3 + 8 unequal charges on the sphere S² with the Riesz repulsion 1/r²

11 classical particles lie on the unit sphere in ℝ³: 3 of kind A with charge q = 1 and 8 of kind B with charge q = 2. A pair at chord distance r has the energy qq′ times 1/r². Enclose the lowest total energy E₀.

Bounds are rounded outwards (lower ones down, upper ones up). Unless stated otherwise, gaps come from the printed bounds.

With t = x·y = 1 − r²/2, two unit charges have f(t) = 1/(2 − 2t). The zonal polynomials of S² are P₁ = t, P₂ = (3t² − 1)/2, P₃ = (5t³ − 3t)/2, P₄ = (35t⁴ − 30t² + 3)/8, … By the addition theorem, Σ_ij z_i z_j P_k(t_ij) ≥ 0 for any weights z.

First take z = q. Then any h = Σ c_k P_k ≤ f with c₁, c₂, … ≥ 0 gives E₀ ≥ [361c₀ − 35h(1)]/2, as Σq = 19 and Σq² = 35. That is the Delsarte–Yudin problem for M = 361/35 ≈ 10.314 equal particles. If their low multipoles vanished, a particle's partners would have Σ t^j = M⟨t^j⟩ − 1, with the uniform average ⟨t^j⟩, that is −1, 2.4381, −1, 1.0629, −1, … The best h of degree m touches f at the nodes t of their Gauss or Radau rule, with weights w, and proves 17.5 Σ w f. The table uses the unrounded t and w.
m | t (w) | f(t) | lower bound
1 | −0.107 (9.31) | 0.4515 | 73.5
2 | −1 (2.23), 0.173 (7.09) | 0.2500, 0.6046 | 84.73
3 | −0.661 (4.18), 0.344 (5.13) | 0.3010, 0.7627 | 90.51
4 | −1 (0.65), −0.532 (3.97), 0.376 (4.69) | 0.2500, 0.3263, 0.8011 | 91.31

A single h touches f at the same t for all pairs, whatever their charges. Instead give pairs of the kinds a and b their own h_ab = c_ab + Σ G_k[a, b] P_k ≤ f. If the matrices G_k are positive semidefinite, each multipole term T_k = ½ Σ_ij q_i q_j G_k[a_i, a_j] P_k(t_ij) is nonnegative, and E is a constant plus Σ_pairs qq′(f − h_ab) + Σ T_k. A certificate of degree 4, checked in interval arithmetic, is
h_AA = 0.81969 + 1.1182 P₁ + 0.8824 P₂ + 0.5376 P₃ + 0.2037 P₄
h_AB = 0.77998 + 0.9657 P₁ + 0.677 P₂ + 0.3419 P₃ + 0.1006 P₄
h_BB = 0.73359 + 0.834 P₁ + 0.5195 P₂ + 0.2188 P₃ + 0.0497 P₄
The G_k pass an exact positivity test, with determinants 2.3×10⁻⁶, 7.8×10⁻⁵, 0.00073, 3.5×10⁻⁶. The constant is qq′c_ab for each pair, less ½q² Σ_k G_k[a, a] for each particle:
E₀ ≥ 3 × 0.81969 + 48 × 0.77998 + 112 × 0.73359 − 1.5 × 2.7419 − 16 × 1.622 = 91.99534.

Semidefinite programs give the best certificates. The middle columns are the dual optimum's nearest shell with at least 0.05 partners, as t (partners), and are uncertified.
degree | A around A | A around B | B around B | lower bound | seconds
1 | −0.012 (2) | −0.068 (3) | −0.127 (7) | 73.6 | 0.09
2 | 0.311 (2) | 0.231 (2.16) | 0.143 (5.42) | 84.90 | 0.1
4 | 0.612 (0.65) | 0.481 (1.42) | 0.321 (3.7) | 92.000 | 0.2
5 | 0.608 (0.84) | 0.48 (1.37) | 0.322 (3.73) | 92.003 | 0.3
9 | 0.609 (1.47) | 0.48 (1.18) | 0.326 (3.83) | 92.043 | 0.5
16 | 0.609 (1.14) | 0.481 (1.27) | 0.326 (3.74) | 92.050 | 0.9

The best of 800 numerical descents (point group Cs) has its nearest pairs in these ranges (up to four in a row).
pairs | t (partners) | energy of all such pairs
A around A | 0.66 (0.67), −0.39 (1.33) | 2.179
A around B | 0.55 to 0.46 (1.25), 0.06 (0.25), −0.3 (0.25), −0.38 (0.25) | 30.098
B around B | 0.4 to 0.23 (3.75), −0.46 to −0.47 (1), −0.57 (0.5), −0.68 to −0.7 (0.75) | 60.093
So 92.050 ≤ E₀ ≤ 92.370. Relative to the upper bound, the gap is 1.1% with a single h of degree 4, and with matrices 20% at degree 1, 8.1% at 2, 0.40% at 4, 0.40% at 5, 0.35% at 9 and 0.35% at 16.

From unrounded values, the last gap comes from f − h on AB pairs (42%), f − h on BB pairs (16%), T₄ (10%), T₂ (8%) and other terms, each no larger (24% in all). In the degree-16 certificate, the top eigenvectors of G₁, G₂, …, times the charges, weight a B 1.72, 1.53, 1.28, 1 times as much as an A, against the charge ratio 2.